Shooting with a truncated series for a quadratic-plus-quartic potential in two dimensions

(a) A particle in two dimensions has H = −∇² + V with V = 2r⁴ + 4r² (ħ²/2m = 1). E₀ is its lowest energy with angular momentum ℓ = 1. Enclose E₀ with a few terms of a Taylor series.
(b) As in (a), with ℓ = 3.

Bounds are rounded outwards (lower ones down, upper ones up). Gaps and percentages come from the rounded numbers as printed.

(a) Writing ψ = re^(iθ)f(r) makes f a radial function in 4 dimensions, with ∇²f = f″ + 3f′/r and weight r³.

Solve (H − E)Pφ = 0 by a series P = Σcₙrⁿ with c₀ = 1, and cut it off, leaving (H − E)Pφ = Rφ. If P > 0 and R ≥ 0, Barta's inequality gives E₀ ≥ E. If R ≤ 0 up to a first zero of P, then Pφ cut off there is a trial state, and E₀ ≤ E.

With E = 48/5 and φ = e^(−r²), n(n + 2)cₙ = (4n − 48/5)cₙ₋₂ + 2cₙ₋₆. So c₂ = (−8/5)/8 = −1/5, c₄ = (−32/25)/24 = −4/75 and c₆ = (−96/125 + 2)/48 = 77/3000. Stopping there,
  P = 77r⁶/3000 − 4r⁴/75 − r²/5 + 1 = (r² − 3)²(77r²/3000 + 151/1500) + 173r²/1000 + 47/500 > 0
  R = 77r¹⁰/1500 − 8r⁸/75 + 328r⁶/1875 = (2/123)r⁶(r² − 82/25)² + 719r¹⁰/20500 ≥ 0
so E₀ ≥ 48/5 = 9.6.

With E = 41/4 and φ = e^(−3r²/2), n(n + 2)cₙ = (6n − 41/4)cₙ₋₂ − 5cₙ₋₄ + 2cₙ₋₆. So c₂ = (7/4)/8 = 7/32 and c₄ = (385/128 − 5)/24 = −85/1024. Stopping there,
  P(3) = 1 + 63/32 − 6885/1024 < 0
  −R = 85r⁸/512 − 873r⁶/1024 + 5043r⁴/4096 = (85/512)r⁴(r² − 873/340)² + 95181r⁴/696320 ≥ 0 up to r = 3
so E₀ ≤ 41/4 = 10.25.

With E = 10 and φ = e^(−7r²/4), n(n + 2)cₙ = (7n − 10)cₙ₋₂ − (33/4)cₙ₋₄ + 2cₙ₋₆. So c₂ = 4/8 = 1/2, c₄ = (9 − 33/4)/24 = 1/32, c₆ = (1 − 33/8 + 2)/48 = −3/128, c₈ = (−69/64 − 33/128 + 1)/80 = −43/10240 and c₁₀ = (−129/512 + 99/512 + 1/16)/120 = 1/30720. Stopping there,
  P(3) = 1 + 9/2 + 81/32 − 2187/128 − 282123/10240 + 19683/10240 < 0
  −R = −r¹⁴/15360 + 71r¹²/8192 + 1207r¹⁰/122880 = r¹²(71/8192 − r²/15360) + 1207r¹⁰/122880 ≥ 0 up to r = 3
so E₀ ≤ 10.

So 9.60 ≤ E₀ ≤ 10.00, a gap of 4.0% of the height above the bottom of the well. Numerically (uncertified) E₀ ≈ 9.958. On the same scale the lower bound misses it by 3.6%, and the upper bounds 10.25 and 10.00 by 2.9% and 0.42%.

(b) Writing ψ = r³e^(3iθ)f(r) makes f a radial function in 8 dimensions, with ∇²f = f″ + 7f′/r and weight r⁷.

With E = 64/3 and φ = e^(−2r²), n(n + 6)cₙ = (8n − 16/3)cₙ₋₂ − 12cₙ₋₄ + 2cₙ₋₆. So c₂ = (32/3)/16 = 2/3 and c₄ = (160/9 − 12)/40 = 13/90. Stopping there,
  P = 13r⁴/90 + 2r²/3 + 1 > 0
  R = 13r⁸/45 − 2r⁶/5 + 22r⁴/135 = (13/45)r⁴(r² − 9/13)² + 43r⁴/1755 ≥ 0
so E₀ ≥ 64/3 > 21.33.

With E = 22 and φ = e^(−3r²/2), n(n + 6)cₙ = (6n − 10)cₙ₋₂ − 5cₙ₋₄ + 2cₙ₋₆. So c₂ = 2/16 = 1/8 and c₄ = (7/4 − 5)/40 = −13/160. Stopping there,
  P(3) = 1 + 9/8 − 1053/160 < 0
  −R = 13r⁸/80 − 21r⁶/32 + 59r⁴/80 = (13/80)r⁴(r² − 105/52)² + 1247r⁴/16640 ≥ 0 up to r = 3
so E₀ ≤ 22.

So 21.33 ≤ E₀ ≤ 22.00, a gap of 3.1% of the height above the bottom of the well. Numerically (uncertified) E₀ ≈ 21.656. On the same scale the lower bound misses it by 1.5%, and the upper by 1.6%.